Choosing moments to bound the energy of a seven-site cluster with 10 bonds in the Hubbard model

The seven sites have one orbital each, and the 10 bonds are 1–2–3–4–5–6, 1–6, 2–7, 3–6, 4–7 and 5–7. The Hamiltonian is H = −t Σ hᵢⱼ + U Σ nᵢ↑nᵢ↓, where hᵢⱼ = Σσ (c†ᵢσ cⱼσ + h.c.) hops along a bond. Here t = 1 and U = 4, so energies are in units of t.

E₀ is the lowest energy of this finite lattice model with five electrons. Which of 11 families of constraints raise a lower bound on it most cheaply?

Bounds are rounded outwards (lower ones down, upper ones up). Unless stated otherwise, gaps and percentages come from the printed numbers.

The one-electron levels are −2.904, −1.215, −0.618, −0.258, 0.878, 1.618 and 2.500, so five free electrons leave an open shell, with one in the orbital at −0.618, at a total of −8.86. With the interaction, the best determinant found gives E₀ ≤ −5.927, and a Lanczos vector of spin 1/2 over 735 determinants gives E₀ ≤ −6.652. Their difference, 0.725, serves as the correlation energy.

A ground state chosen with total Sᶻ = ½ makes the matrix ⟨A†B⟩ positive semidefinite for A, B in any list of operators, and has ⟨A†(Σnᵢ − 5)⟩ = ⟨A†(Sᶻ − ½)⟩ = 0, so the least ⟨H⟩ under these conditions is a lower bound. The first list has 1, cᵢσ, nᵢ, nᵢ↑nᵢ↓, cᵢ↑cᵢ↓, the spins Sᵢ and their adjoints. Operators that lead to an impossible sector are set to annihilate the state. Averaging over the symmetry (2↔6, 5↔7) leaves 178 unknown moments, and the bound is −8.858, which up to rounding is no better than dropping the interaction. No state has the optimal moments found. They make site 4 empty, single and double with probabilities p₀ = 0.308, p₁ = 0.692 and p₂ = 0.000, for which Cauchy–Schwarz limits √(⟨h₃₄⟩² + ⟨h₄₅⟩² + ⟨h₄₇⟩²) to √(8p₁)(√p₀ + √p₂) = 1.31, yet they have √(0.313² + 1.280² + 1.280²) = 1.84.

At site 2 the equations of motion are
  [c₂↑, H] = −c₁↑ − c₃↑ − c₇↑ + 4n₂↓c₂↑,
  [n₂↓c₂↑, H] = 4n₂↓c₂↑ − (n₂↓c₁↑ − S⁻₂c₁↓ + c†₁↓c₂↑c₂↓) − (n₂↓c₃↑ − S⁻₂c₃↓ + c†₃↓c₂↑c₂↓) − (n₂↓c₇↑ − S⁻₂c₇↓ + c†₇↓c₂↑c₂↓).
They suggest some of these 11 candidates, each taken together with adjoints, spin-rotated images and i ↔ j:
- Hubbard operators: nᵢ↓cᵢ↑ on the 7 sites
- bond hops: c†ᵢσ cⱼσ′ on the 10 bonds
- bond pairs: cᵢσ cⱼσ′ on the 10 bonds
- spin-dressed electrons: Sᶻᵢcⱼ↑ + S⁻ᵢcⱼ↓ on the 10 bonds
- charge-dressed electrons: nᵢcⱼ↑ on the 10 bonds
- spin-3/2 operators: S⁺ᵢcⱼ↓ on the 10 bonds
- distant spin dressings: Sᶻᵢcₖ↑ + S⁻ᵢcₖ↓ on the 10 pairs i, k two bonds apart
- distant pair dressings: c†ₖ↓cᵢ↑cᵢ↓ on the 10 pairs i, k two bonds apart
- two-site density matrices: ρ ⪰ 0 on the 10 bonds
- three-site density matrices: ρ ⪰ 0 on the 17 connected triples
- stationarity conditions: ⟨[H, A†B]⟩ = 0, true of any eigenstate, for A and B of the form cᵢ↑ or nᵢ↓cᵢ↑

Each round tries every candidate left. The table gives the share of the remaining gap that it closes, and in brackets the moments that it adds. Of those that close at least 2% and a third of the round's largest share, the best per added moment is kept. A row ends when its family is kept. We stop after six rounds. Figures for sets whose bounds aren't printed use unrounded values.

candidate | round 1 | round 2 | round 3 | round 4 | round 5 | round 6
Hubbard operators | 63% (74) | 46% (40)
bond hops | 39% (455) | 16% (433) | 0.4% (433) | 4% (351) | 3% (282) | 3% (228)
bond pairs | 17% (215) | 6% (193) | 0% (193) | <0.1% (163) | 0% (163) | 0% (141)
spin-dressed electrons | 0% (332) | 11% (298) | 58% (397)
charge-dressed electrons | 9% (303) | 7% (269) | 15% (365) | 13% (594) | 14% (750)
spin-3/2 operators | 0% (498) | 1% (469) | 4% (568) | 16% (619) | 11% (650) | 12% (821)
distant spin dressings | 0% (326) | 0.4% (326) | 48% (385) | 44% (662)
distant pair dressings | 8% (277) | 1% (277) | 15% (357) | 13% (619) | 14% (762) | 20% (936)
two-site density matrices | 34% (34)
three-site density matrices | 50% (1511) | 25% (1477) | 34% (1443) | 24% (1216) | 15% (1104) | 17% (911)
stationarity conditions | 0% (92) | 1% (82) | 3% (70) | 1% (70) | 1% (70) | 1% (65)

round | added | moments | largest block | seconds for the kept set | E₀ ≥ | gap/correlation energy
1 | two-site density matrices | 212 | 14 | 0.1 | −8.103 | 200%
2 | Hubbard operators | 252 | 14 | 0.2 | −7.433 | 108%
3 | spin-dressed electrons | 649 | 21 | 0.6 | −6.981 | 45%
4 | distant spin dressings | 1311 | 32 | 2.7 | −6.836 | 25%
5 | charge-dressed electrons | 2061 | 43 | 8.3 | −6.811 | 22%
6 | distant pair dressings | 2997 | 54 | 12 | −6.779 | 18%

The spin-dressed electrons work together with the Hubbard operators: they raise the bound by 0.159 in round 2, but by 0.452 in round 3. Once the two-site density matrices are in, the gain from bond pairs falls from 0.365 to 0.080. Leaving one family out of the final set multiplies its gap by 1.01 (two-site density matrices), 7.3 (Hubbard operators), 2.3 (spin-dressed electrons), 1.88 (distant spin dressings), 1.25 (charge-dressed electrons) and 1.25 (distant pair dressings).

Here are some uncertified moments of the optima found, beside the symmetry-averaged trial state's. Spin correlations are left out where the energy needn't fix them yet.

moment | round 1 | round 2 | round 6 | trial state
⟨n₁⟩ | 0.724 | 0.683 | 0.707 | 0.712
⟨n₂⟩ | 0.813 | 0.742 | 0.753 | 0.782
⟨n₃⟩ | 0.577 | 0.731 | 0.648 | 0.585
⟨n₄⟩ | 0.589 | 0.655 | 0.695 | 0.702
⟨n₅⟩ | 0.742 | 0.724 | 0.722 | 0.718
⟨n₁↑n₁↓⟩ | 0.017 | 0.015 | 0.029 | 0.033
⟨n₂↑n₂↓⟩ | 0.013 | 0.023 | 0.043 | 0.054
⟨n₃↑n₃↓⟩ | 0.003 | 0.022 | 0.028 | 0.027
⟨n₄↑n₄↓⟩ | 0.017 | 0.028 | 0.044 | 0.049
⟨n₅↑n₅↓⟩ | 0.009 | 0.027 | 0.045 | 0.052
⟨h₁₂⟩ | 0.887 | 0.885 | 0.868 | 0.851
⟨h₂₃⟩ | 0.835 | 0.764 | 0.789 | 0.867
⟨h₂₇⟩ | 0.817 | 0.665 | 0.552 | 0.511
⟨h₃₄⟩ | 0.605 | 0.626 | 0.476 | 0.341
⟨h₄₅⟩ | 0.997 | 0.969 | 1.053 | 1.131
⟨S₁·S₂⟩ | – | – | −0.137 | −0.147
⟨S₂·S₃⟩ | – | – | −0.121 | −0.116
⟨S₂·S₇⟩ | – | – | −0.023 | 0.006
⟨S₃·S₄⟩ | – | – | −0.037 | −0.016

The mean occupations per one-electron orbital, each rounded on its own, are:

level | round 1 | round 2 | round 6 | trial state
−2.904 | 1.987 | 1.913 | 1.871 | 1.876
−1.215 | 1.571 | 1.486 | 1.660 | 1.766
−0.618 | 1.185 | 0.939 | 0.925 | 0.989
−0.258 | 0.220 | 0.648 | 0.391 | 0.172
0.878 | 0.030 | 0.007 | 0.065 | 0.089
1.618 | 0.002 | 0.005 | 0.045 | 0.050
2.500 | 0.005 | 0.003 | 0.043 | 0.059

With the multipliers checked in interval arithmetic, the families kept give −6.779 ≤ E₀ ≤ −6.652. For other values of U, here is the bracket with the first list and Hubbard operators, and the share of it that one more family closes.

U | −8 | −2 | 1 | 2 | 8 | 16
E₀ ≤ | −20.280 | −10.914 | −8.092 | −7.488 | −5.799 | −5.169
E₀ ≥ | −21.906 | −11.414 | −8.233 | −7.883 | −7.063 | −6.735
bond hops | 0.1% | 1% | 3% | 1% | 0.2% | 0.3%
bond pairs | 0% | 0% | 0% | 0% | 0% | 0%
spin-dressed electrons | 12% | 18% | 58% | 60% | 58% | 58%
charge-dressed electrons | 32% | 34% | 26% | 18% | 18% | 23%
spin-3/2 operators | 1% | 1% | 5% | 3% | 1% | 1%
distant spin dressings | 11% | 27% | 59% | 55% | 38% | 27%
distant pair dressings | 18% | 29% | 26% | 19% | 8% | 4%
two-site density matrices | 16% | 8% | 8% | 6% | 8% | 14%
three-site density matrices | 49% | 42% | 38% | 36% | 43% | 50%
stationarity conditions | 1% | 1% | 4% | 4% | 2% | 1%